Three spin-½ fermions on a ring with a well

Three spin-½ fermions (ħ = m = 1) move in the continuum on a ring of circumference 12, with −6 ≤ x ≤ 6, in the potential v(x) = −2χ[−0.25, 0.25], where χ is 1 on its interval and 0 elsewhere. They have the Gaussian repulsion w(r) = 4 exp(−r²) along the chord r = (12/π)|sin(πΔx/12)|. E is the lowest doublet without flux. What does a flux Φ of half a quantum do?

Bounds, including those on one-particle levels, are rounded outwards (lower ones down, upper ones up). Tabulated gaps come from the printed numbers.

The lowest one-particle levels are:
Φ | orbital | free wavenumber | energy to first order in v | certified at least
0 | 1 | 0 | 0 − 0.083 | −0.379
0 | 2, 3 | ±(1/6)π | 0.137 − 0.083 ± 0.082 | 0.051, 0.136
0 | 4, 5 | ±(1/3)π | 0.548 − 0.083 ± 0.080 | 0.426, 0.544
½ | 1, 2 | ±(1/12)π | 0.034 − 0.083 ± 0.083 | −0.379, 0.034
½ | 3, 4 | ±(1/4)π | 0.308 − 0.083 ± 0.081 | 0.198, 0.306
Dropping w gives E ≥ −2 × 0.379 + 0.051 = −0.707.

A preliminary trial state gives E ≤ −0.02. Bazley's inequality w ≥ P[P(w + c)⁻¹P]⁻¹P − c holds for any projection P and shift c > 0. If P keeps the orbital products with energy under the cutoff −0.02 + 3c, all others stay at or above −0.02, and a finite matrix gives the bound. Projected singly, the pairs in the orbitals (1,1,2), even or odd under exchange, would trade means for harmonic means:
pair | number | ⟨w⟩ | 1/⟨1/(w + 0.05)⟩ − 0.05
(1,1) even | 1 | 2.272 | 0.462
(1,2) odd | 1.5 | 0.077 − 0.053 ≈ 0.024 | 0.003
(1,2) even | 0.5 | 0.077 + 0.053 ≈ 0.130 | 0.004
First order is about −0.707 + 2.272 + 1.5 × 0.024 + 0.5 × 0.130 ≈ 1.666. The cutoff 0.13 keeps ten doublets and gives −0.186. The best trial state's main configurations in the first eight orbitals have these uncertified weights.
orbitals | energy | in that matrix's lowest state | in the best trial state
(1,2,2) | −0.379 + 2 × 0.051 = −0.277 | 0.7946 | 0.5163
(1,3,3) | −0.379 + 2 × 0.136 = −0.107 | 0.0573 | 0.2210
(1,2,4) | −0.379 + 0.051 + 0.426 = 0.098 | 0.0366 | 0.0939
(1,3,5) | −0.379 + 0.136 + 0.544 = 0.301 | left out | 0.0767
(1,1,2) | −2 × 0.379 + 0.051 = −0.707 | 0.1110 | 0.0465
(1,4,4) | −0.379 + 2 × 0.426 = 0.473 | left out | 0.0107
(2,3,3) | 0.051 + 2 × 0.136 = 0.323 | left out | 0.0078
all others | – | 0.0005 | 0.0271

Rayleigh–Ritz gives upper bounds, and gaps are relative to w's effect, 0.674.
c | cutoff | states | lower | upper | gap | time
0.05 | 0.13 | 10 | −0.19 | 0.20 | 58% | 30 ms
0.3 | 0.88 | 36 | −0.079 | −0.005 | 11% | 30 ms
0.7 | 2.08 | 100 | −0.044 | −0.027 | 2.5% | 40 ms
1.5 | 4.48 | 278 | −0.0351 | −0.0322 | 0.43% | 70 ms
3 | 8.98 | 773 | −0.03353 | −0.03304 | 0.073% | 0.38 s
So −0.03353 ≤ E ≤ −0.03304. Even without w, the enclosures of the orbital energies would leave a gap of 0.00043. The trial state has ⟨Σw⟩ ≈ 0.0971 and largest natural occupations 1.315, 0.977, 0.623, 0.065.

The same method encloses the other states.
state | bound without w | main orbitals and weight | lower | upper | minus E
lowest quartet at Φ = 0 | −0.192 | (1,2,3), 93% | −0.04583 | −0.04559 | [−0.01279, −0.01206]
lowest doublet at Φ = ½ | −0.724 | (1,2,3), 82% | −0.04567 | −0.04517 | [−0.01263, −0.01164]
lowest quartet at Φ = ½ | −0.147 | (1,2,3), 96% | −0.02160 | −0.02136 | [0.01144, 0.01217]
These enclosures do not resolve the ground state's shift. The ground state is a quartet at Φ = 0 and a doublet at Φ = ½.

Other repulsions give:
w | ground state at Φ = 0 | at Φ = ½ | shift
0.4 exp(−r²) | doublet [−0.48421, −0.48326] | doublet [−0.50098, −0.50002] | [−0.01772, −0.01581]
exp(−r²) | doublet [−0.2352, −0.2339] | doublet [−0.2615, −0.2602] | [−0.0276, −0.0250]
2 exp(−r²) | doublet [−0.10327, −0.10262] | doublet [−0.12218, −0.12148] | [−0.01956, −0.01821]
6 exp(−r²) | quartet [−0.00687, −0.00653] | doublet [−0.0048, −0.0027] | [0.00173, 0.00417]